Bottom of the lowest band, from local energies, in a hexagonal lattice with space group P312

A particle in the infinite continuum has H = −∇² + V, where

V = C₁ − 0.8 C₂
C₁ = sin x − sin y − sin(x − y)
C₂ = cos(2x − y + z) + cos(x − 2y − z) + cos(x + y − z)

The coordinates are the phases bᵢ·r of the cell's reciprocal basis, so ∇² = ∂x² + ∂x∂y + ∂y² + 0.25∂z², with energies in units of ħ²b₁²/2m. Reciprocal vectors G = (h, j, l) have integer entries, and |G|² = h² + hj + j² + 0.25l². Bound the least energy E₀, which is measured from V's mean.

Bounds are rounded outwards (lower ones down, upper ones up). Percentages come from the printed numbers.

Term by term V ≥ −(1×3 + 0.8×3) = −5.4, and subdividing the cell proves V ≥ v = −5. To improve on E₀ ≥ −5, write H = (∇ + ∇S)†·(∇ + ∇S) + ε, with S real and periodic. Here ε = V + ∇²S − |∇S|² is the local energy of exp(−S). The first term is nonnegative and annihilates exp(−S), so min ε ≤ E₀ ≤ max ε (Barta).

Build S from C₁ and C₂. Each symmetrized wave C below has −∇²C = tC, so its coefficient in ∇Cᵢ·∇Cⱼ is that in CᵢCⱼ times (tᵢ + tⱼ − t)/2.

wave | t | size at most
C₁ | 1 | 3
C₂ | 3.25 | 3
C₃ = cos x + cos y + cos(x − y) | 1 | 3
C₄ = [sin x − sin y − sin(x − y)] cos z | 1.25 | 3
C₅ = cos(2x − y) + cos(x − 2y) + cos(x + y) | 3 | 3
C₆ = cos 2x + cos 2y + cos(2x − 2y) | 4 | 3
C₇ = cos(2x − y − 2z) + cos(x − 2y + 2z) + cos(x + y + 2z) | 4 | 3
C₈ = [sin 2x − sin 2y − sin(2x − 2y)] cos z | 4.25 | 3
C₉ = sin(3x − 2y + z) − sin(3x − y + z) + sin(2x − 3y − z) − sin(2x + y − z) − sin(x − 3y − z) + sin(x + 2y − z) | 7.25 | 6
C₁₀ = cos 3x + cos 3y + cos(3x − 3y) | 9 | 3
C₁₁ = cos(4x − 2y + 2z) + cos(2x − 4y − 2z) + cos(2x + 2y − 2z) | 13 | 3

C₁² = 3/2 − C₃ + C₅ − (1/2) C₆, so |∇C₁|² = 3/2 − (1/2) C₃ − (1/2) C₅ + (1/2) C₆
C₁C₂ = C₄ − C₈ − (1/2) C₉, so ∇C₁·∇C₂ = (3/2) C₄ + (3/4) C₉
C₂² = 3/2 + C₇ + C₁₀ + (1/2) C₁₁, so |∇C₂|² = 39/8 + (5/4) C₇ − (5/4) C₁₀ − (13/8) C₁₁

For S = s₁C₁ + s₂C₂, ε has mean −1.5 s₁² − 4.875 s₂², and its terms include C₁ times 1 − s₁ and C₂ times −0.8 − 3.25 s₂.

The coefficients 1 and −16/65 would make ∇²S cancel V. Tuned for a term-by-term estimate, S = −0.24 C₂ gives
ε = −0.2808 + C₁ − 0.02 C₂ − 0.072 C₇ + 0.072 C₁₀ + 0.0936 C₁₁.
The waves add up to at most 3.773 in size, so E₀ ≥ −4.06.

Tuned for the true minimum, S = 0.62 C₁ − 0.098 C₂ gives
ε = −0.6234195 + 0.38 C₁ − 0.4815 C₂ + 0.1922 C₃ + 0.18228 C₄ + 0.1922 C₅ − 0.1922 C₆ − 0.012005 C₇ + 0.09114 C₉ + 0.012005 C₁₀ + 0.0156065 C₁₁.
Subdivision proves −2.54 ≤ ε ≤ 2.5 everywhere.

Since min ε is concave in S, it can be maximized numerically, and then proved by subdivision. The listed waves join S in order of their terms' sizes in the last ε above. The shortfall is measured from the upper end of −1.8427 ≤ E₀ ≤ −1.8426, which Ritz's method and a Schur complement give in 452 fully symmetric functions (the ground state is positive, so it has that symmetry).

waves in S | rounded coefficients of C₁, C₂ | E₀ ≥ | relative shortfall | time
C₁ and C₂ | 0.62, −0.098 | −2.534 | 38% | 47 ms
+ C₃, C₅ | 0.62, −0.14 | −2.357 | 28% | 0.1 s
+ C₄, C₆, C₉ | 0.44, −0.095 | −2.055 | 12% | 0.6 s
+ C₇, C₈, C₁₀, C₁₁ | 0.41, −0.13 | −2.028 | 10% | 4.4 s
+ 11 more from the previous row's ε | 0.55, −0.11 | −1.906 | 3.4% | 0.99 s

Add one wave to C₁ and C₂ and optimize again, for six of the nine others. C₃ with a rounded coefficient of 0.25 gives E₀ ≥ −2.385 (removing 22% of the shortfall), C₄ with 0.42 gives −2.309 (33%), C₅ with 0.087 gives −2.504 (4.3%), C₆ with −0.034 gives −2.389 (21%), C₉ with 0.021 gives −2.265 (39%) and C₁₁ with 0.011 gives −2.413 (18%).

Second-order perturbation theory gives −1²×(3/2)/1 − 0.8²×(3/2)/3.25 ≈ −1.795, which is provably too high, by about 2.6% of |E₀|.